3-state Potts model on the triangular lattice, with J₁, J₂ and J₄

The infinite triangular lattice consists of the integer points (x, y), with metric R² = x² + xy + y². Each site has one of 3 colours s, and H = Σ J δ(sᵢ, sⱼ), counting each pair once, with couplings labelled by symmetry class.

class | R² | example | pairs per site
1 | 1 | (0,0) to (1,0) | 3
2 | 3 | (0,0) to (1,1) | 3
4 | 7 | (0,0) to (2,1) | 6

Bound the ground-state energy per site, E₀, for (J₁, J₂, J₄) = (2, 1, 1), (−6, 3, 1), (4, −3, −2), (−10, −1, 1), (2, 1, −1) and (10, 1, −1).

With spatial averages P = ⟨δ(sᵢ, sⱼ)⟩, the energy per site is E = 3J₁P₁ + 3J₂P₂ + 6J₄P₄. An inequality that holds in every state of a small cluster can be averaged over all the cluster's symmetry images. That makes it a linear constraint on these moments in any configuration, periodic or not. Below, a, b, c, … are the values on a cluster's sites, in order, and brackets give the classes of their pairs. Each step adds a constraint that the last optimum violates, and minimizes E again. The steps were picked from a wider search, with the final certificate known.

For (2, 1, 1), E = 6P₁ + 3P₂ + 6P₄. Term by term, E ≥ 0 at the moments (P₁, P₂, P₄) = (0, 0, 0).
On the 4-site cluster a (1,0), b (2,0), c (−1,1), d (0,3) [ab in class 1; ac in 2; ad, bc, bd, cd in 4], unit weights give ⟨Σ N²⟩ = 4 + 2P₁ + 2P₂ + 8P₄ ≥ 4+1+1, or L₁ = −1 + P₁ + P₂ + 4P₄ ≥ 0. Here N is the total weight of the sites of one colour, and 3 integers with a given sum have the least Σ N² when as equal as possible. It was −1 at the last optimum; now linear programming gives E ≥ 3/2 at (0, 0, 1/4).
On the rhombus a (0,0), b (1,0), c (0,1), d (1,1) [ab, ac, bc, bd, cd in 1; ad in 2], unit weights give ⟨Σ N²⟩ = 4 + 10P₁ + 2P₂ ≥ 4+1+1, or L₂ = −1 + 5P₁ + P₂ ≥ 0. It was −1; now E ≥ 12/5 at (1/5, 0, 1/5).
On the centred triangle a (1,−1), b (−1,0), c (0,0), d (0,1) [ac, bc, cd in 1; ab, ad, bd in 2], unit weights give ⟨Σ N²⟩ = 4 + 6P₁ + 6P₂ ≥ 4+1+1, or L₃ = −1 + 3P₁ + 3P₂ ≥ 0. It was −2/5; now E ≥ 5/2 at (1/6, 1/6, 1/6).
The certificate is E − 5/2 = (3/2)L₁ + (3/4)L₂ + (1/4)L₃, in which no term is negative. From above, a search of periodic cells suggests colour 1 at (0,0); colour 2 at (1,1); otherwise colour 3, with periods (2,0), (0,2) (4-site 2×2 cell). Per cell 2 of 12, 2 of 12 and 4 of 24 pairs are alike, which matches the optimum, so E₀ = 5/2.
Relative to the ordering energy (a uniformly random configuration’s energy minus this one’s), 5 − 5/2 = 5/2, the gap went 100%, 40%, 4.0%, 0, and dropping one constraint reopens it to 40% (L₁), 20% (L₂) or 4.0% (L₃). For general couplings the multipliers are 3J₄/2 on L₁, (3J₁ − 3J₂)/4 on L₂ and (5J₂ − J₁ − 2J₄)/4 on L₃. Varying J₄ alone, the proof holds for 0 ≤ J₄ ≤ 3/2. Below 0 the structure is beaten by colour 1 where 4x − y ≡ 0, 2, 4 mod 10; colour 2 for 3, 5, 7; otherwise colour 3 (10-site cell), with moments (1/6, 1/6, 1/4). Above 3/2 it is beaten by colour 1 where x − y ≡ 0 mod 3; colour 2 for 1; otherwise colour 3 (3-site √3×√3 cell), with moments (0, 1, 0).

For (−6, 3, 1), E = −18P₁ + 9P₂ + 6P₄. With L₁ to L₃, E ≥ −18 at (1, 0, 0).
On (0,0), (1,0), (1,1) [ab, bc in 1; ac in 2], weights 1, −1, 1 give ⟨Σ N²⟩ = 3 − 4P₁ + 2P₂ ≥ 1, or L₄ = 1 − 2P₁ + P₂ ≥ 0. It was −1; now E ≥ −9 at (1, 1, 0).
On (0,0), (1,0), (2,1) [ab in 1; bc in 2; ac in 4], weights 1, −1, 1 give ⟨Σ N²⟩ = 3 − 2P₁ − 2P₂ + 2P₄ ≥ 1, or L₅ = 1 − P₁ − P₂ + P₄ ≥ 0. It was −1, but (2/3, 1/3, 0) still reaches −9.
On a (2,0), b (3,0), c (0,1), d (1,1), e (0,2), f (1,3) [ab, ad, cd, ce, de in 1; ac, bd, ef in 2; ae, df in a further class 3, with R² = 4; af, bc, be, bf, cf in 4], weights 1, 1, 1, −1, 1, 1 give ⟨Σ N²⟩ = 6 − 2P₁ + 2P₂ + 10P₄ ≥ 4+1+1, or L₆ = −P₁ + P₂ + 5P₄ ≥ 0. It was −1/3; now E ≥ −69/8 at (11/16, 3/8, 1/16).
On (0,0), (1,0), (2,0) [ab, bc in 1; ac in 3], weights 1, −1, 1 give ⟨Σ N²⟩ = 3 − 4P₁ + 2P₃ ≥ 1, or 1 − 2P₁ + P₃ ≥ 0. On a (1,−1), b (−2,0), c (0,0), d (0,1) [ac, cd in 1; ad in 2; bc in 3; ab, bd in 4], weights 1, 1, −1, 1 give ⟨Σ N²⟩ = 4 − 4P₁ + 2P₂ + 4P₄ − 2P₃ ≥ 1+1, or 1 − 2P₁ + P₂ + 2P₄ − P₃ ≥ 0. Adding these two cancels P₃ and leaves L₇ = 2 − 4P₁ + P₂ + 2P₄ ≥ 0. It was −1/4; now E ≥ −17/2 at (7/12, 1/6, 1/12).
On the sites of L₃, weights 1, 1, −1, 1 give ⟨Σ N²⟩ = 4 − 6P₁ + 6P₂ ≥ 1+1, or L₈ = 1 − 3P₁ + 3P₂ ≥ 0. It was −1/4; now E ≥ −8 at (2/3, 1/3, 1/6).
The certificate is E + 8 = 3L₇ + 2L₈. Take colour 1 where y ≡ 0, 1 mod 6; colour 2 for 4, 5; otherwise colour 3 (6-site cell). Per cell 12 of 18, 6 of 18 and 6 of 36 pairs are alike, which matches the optimum, so E₀ = −8.
Relative to the ordering energy, −1 + 8 = 7, the gap went 143%, 14%, 14%, 8.9%, 7.1%, 0, and dropping one constraint reopens it to 8.9% (L₇) or 7.1% (L₈). The simpler choice of colour 1 everywhere has moments (1, 1, 1), so the certificate's nonzero terms are L₇ = 1 and L₈ = 1, and it lies 3·1 + 2·1 = 5 above the lower bound.

For (4, −3, −2), E = 12P₁ − 9P₂ − 12P₄. With L₁ to L₈, E ≥ −21 at (0, 1, 1).
On the sites of L₅, weights 1, 1, −1 give ⟨Σ N²⟩ = 3 + 2P₁ − 2P₂ − 2P₄ ≥ 1, or L₉ = 1 + P₁ − P₂ − P₄ ≥ 0. It was −1; now E ≥ −23/2 at (1/6, 1/6, 1).
On (0,0), (2,1), (1,2) [bc in 1; ab, ac in 4], weights −1, 1, 1 give ⟨Σ N²⟩ = 3 + 2P₁ − 4P₄ ≥ 1, or L₁₀ = 1 + P₁ − 2P₄ ≥ 0. It was −5/6; now E ≥ −114/11 at (1/11, 6/11, 6/11).
On a (−1,−1), b (0,0), c (1,0), d (0,1) [bc, bd, cd in 1; ab in 2; ac, ad in 4], weights −1, 1, 1, 1 give ⟨Σ N²⟩ = 4 + 6P₁ − 2P₂ − 4P₄ ≥ 1+1, or L₁₁ = 1 + 3P₁ − P₂ − 2P₄ ≥ 0. It was −4/11; now E ≥ −10 at (1/3, 2/3, 2/3).
The certificate is E + 10 = 8L₉ + L₁₀ + L₁₁. Take colour 1 where x − y ≡ 0, 1 mod 4; otherwise colour 2 (4-site cell). Per cell 4 of 12, 8 of 12 and 16 of 24 pairs are alike, which matches the optimum, so E₀ = −10.
Relative to the ordering energy, −3 + 10 = 7, the gap went 157%, 21%, 5.2%, 0, and dropping one constraint reopens it to 29% (L₉), 7.1% (L₁₀) or 5.2% (L₁₁). For general couplings the multipliers are −2J₁ − 4J₂ − 2J₄ on L₉, J₂ − J₁ − 4J₄ on L₁₀ and 2J₁ + J₂ + 2J₄ on L₁₁. Varying J₂ alone, the proof holds for −4 ≤ J₂ ≤ −1. Below −4 the structure is beaten by colour 1 where x − y ≡ 0 mod 3; colour 2 for 1; otherwise colour 3 (3-site √3×√3 cell), with moments (0, 1, 0).

For (−10, −1, 1), E = −30P₁ − 3P₂ + 6P₄. With L₁ to L₁₁, E ≥ −27 at (1, 1, 1).
The certificate is E + 27 = 3L₄ + 6L₅ + 18(1 − P₁). Take colour 1 everywhere. Per cell 3 of 3, 3 of 3 and 6 of 6 pairs are alike, which matches the optimum, so E₀ = −27.
Relative to the ordering energy, −9 + 27 = 18, dropping one constraint reopens the gap to 5.6% (L₄) or 17% (L₅). As P₄ = 1 + L₄ + L₅ − 3(1 − P₁), and P₄ ≤ 1 always, any configuration within ε of E₀ has 1 − (1/6)ε ≤ P₄ ≤ 1.

For (2, 1, −1), E = 6P₁ + 3P₂ − 6P₄. With L₁ to L₁₁, E ≥ −2 at (1/6, 1/6, 7/12).
On a (0,0), b (1,0), c (2,0), d (1,1), e (2,1), f (0,2), g (1,2) [ab, bc, bd, cd, ce, de, df, dg, eg, fg in 1; ad, be, bf, cg, ef in 2; ac, af, bg, cf in 3; ae, ag in 4], weights −1, 1, 1, 1, 1, 1, 1 give ⟨Σ N²⟩ = 7 + 16P₁ + 6P₂ − 4P₄ ≥ 4+4+1, or L₁₂ = −1 + 8P₁ + 3P₂ − 2P₄ ≥ 0. It was −1/3, but (1/4, 1/12, 5/8) still reaches −2.
On (1,0), (3,1), (0,2) [ac in 2; ab, bc in 4], weights 1, −1, 1 give ⟨Σ N²⟩ = 3 + 2P₂ − 4P₄ ≥ 1, or L₁₃ = 1 + P₂ − 2P₄ ≥ 0. It was −1/6; now E ≥ −9/5 at (1/5, 1/5, 3/5).
On a (1,0), b (3,0), c (0,1), d (0,2), e (2,2) [ac, cd in 1; ad, be in 2; ab, de in 3; ae, bc, bd, ce in 4], weights 1, −1, 1, 1, −1 give ⟨Σ N²⟩ = 5 + 4P₁ + 4P₂ − 8P₄ − 4P₃ ≥ 1, or 1 + P₁ + P₂ − 2P₄ − P₃ ≥ 0. On the centred hexagon a (1,0), b (2,0), c (0,1), d (1,1), e (2,1), f (0,2), g (1,2) [ab, ac, ad, bd, be, cd, cf, de, df, dg, eg, fg in 1; ae, af, bc, bg, cg, ef in 2; ag, bf, ce in 3], unit weights give ⟨Σ N²⟩ = 7 + 24P₁ + 12P₂ + 6P₃ ≥ 9+4+4, or −5 + 12P₁ + 6P₂ + 3P₃ ≥ 0. Adding these two with weights 3 and 1 cancels P₃ and leaves L₁₄ = −2 + 15P₁ + 9P₂ − 6P₄ ≥ 0. It was −4/5; now E ≥ −11/7 at (5/21, 5/21, 13/21).
The certificate is E + 11/7 = (12/7)L₁₀ + (3/7)L₁₃ + (2/7)L₁₄. Take colour 1 where 2x − y ≡ 0, 2 mod 7; colour 2 for 1, 3; otherwise colour 3 (7-site √7×√7 cell). Per cell 5 of 21, 5 of 21 and 26 of 42 pairs are alike, which matches the optimum, so E₀ = −11/7.
Relative to the ordering energy, 1 + 11/7 = 18/7, the gap went 17%, 17%, 8.9%, 0, and dropping one constraint reopens it to 6.9% (L₁₀), 5.6% (L₁₃) or 8.9% (L₁₄). As P₄ = 13/21 − (5/14)L₁₀ − (3/14)L₁₃ + (1/42)L₁₄, any configuration within ε of E₀ has 13/21 − (1/2)ε ≤ P₄ ≤ 13/21 + (1/12)ε.

For (10, 1, −1), E = 30P₁ + 3P₂ − 6P₄. With L₁ to L₁₄, E ≥ 11/6 at (7/54, 19/54, 14/27).
On a (0,0), b (1,0), c (0,1), d (2,1), e (1,2) [ab, ac, bc, de in 1; bd, ce in 2; be, cd in 3; ad, ae in 4], weights 1, 1, 1, −1, −1 give ⟨Σ N²⟩ = 5 + 8P₁ − 4P₂ − 4P₄ − 4P₃ ≥ 1, or 1 + 2P₁ − P₂ − P₄ − P₃ ≥ 0. On the centred hexagon a (1,0), b (2,0), c (0,1), d (1,1), e (2,1), f (0,2), g (1,2) [ab, ac, ad, bd, be, cd, cf, de, df, dg, eg, fg in 1; ae, af, bc, bg, cg, ef in 2; ag, bf, ce in 3], weights 1, 1, 1, 2, 1, 1, 1 give ⟨Σ N²⟩ = 10 + 36P₁ + 12P₂ + 6P₃ ≥ 9+9+4, or −2 + 6P₁ + 2P₂ + P₃ ≥ 0. Adding these two cancels P₃ and leaves L₁₅ = −1 + 8P₁ + P₂ − P₄ ≥ 0. It was −7/54; now E ≥ 103/46 at (7/46, 47/138, 77/138).
On a (0,0), b (2,0), c (0,1), d (1,1), e (2,1), f (−1,2), g (1,2) [ac, bd, be, cd, cf, de, dg, eg in 1; ad, af, bc, bg, cg, df in 2; ab, ce, fg in 3; ae, ag, bf, ef in 4], weights −1, 1, −1, 1, 1, −1, 1 give ⟨Σ N²⟩ = 7 + 12P₁ − 4P₂ − 8P₄ − 6P₃ ≥ 1, or 3 + 6P₁ − 2P₂ − 4P₄ − 3P₃ ≥ 0. On the centred hexagon a (1,0), b (2,0), c (0,1), d (1,1), e (2,1), f (0,2), g (1,2) [ab, ac, ad, bd, be, cd, cf, de, df, dg, eg, fg in 1; ae, af, bc, bg, cg, ef in 2; ag, bf, ce in 3], weights 1, 1, 1, 2, 1, 1, 1 give ⟨Σ N²⟩ = 10 + 36P₁ + 12P₂ + 6P₃ ≥ 9+9+4, or −2 + 6P₁ + 2P₂ + P₃ ≥ 0. Adding these two with weights 1 and 3 cancels P₃ and leaves L₁₆ = −3 + 24P₁ + 4P₂ − 4P₄ ≥ 0. It was −5/23; now E ≥ 19/8 at (1/8, 11/24, 11/24).
The certificate is E − 19/8 = L₁₁ + (3/2)L₁₅ + (5/8)L₁₆. Take colour 1 at (0,0), (2,0), (1,2), (3,2); colour 2 at (3,0), (0,1), (2,1), (0,2), (1,3), (2,3); otherwise colour 3, with periods (4,0), (0,4) (16-site 4×4 cell). Per cell 6 of 48, 22 of 48 and 44 of 96 pairs are alike, which matches the optimum, so E₀ = 19/8.
Relative to the ordering energy, 9 − 19/8 = 53/8, the gap went 8.2%, 2.1%, 0, and dropping one constraint reopens it to 4.7% (L₁₁), 1.9% (L₁₅) or 2.1% (L₁₆). The simpler choice of colour 1 where x − y ≡ 0 mod 3; colour 2 for 1; otherwise colour 3 (3-site √3×√3 cell) has moments (0, 1, 0), so the certificate's nonzero term is L₁₆ = 1, and it lies (5/8)·1 = 5/8 above the lower bound.

The searches whose results were kept took 0.8 s.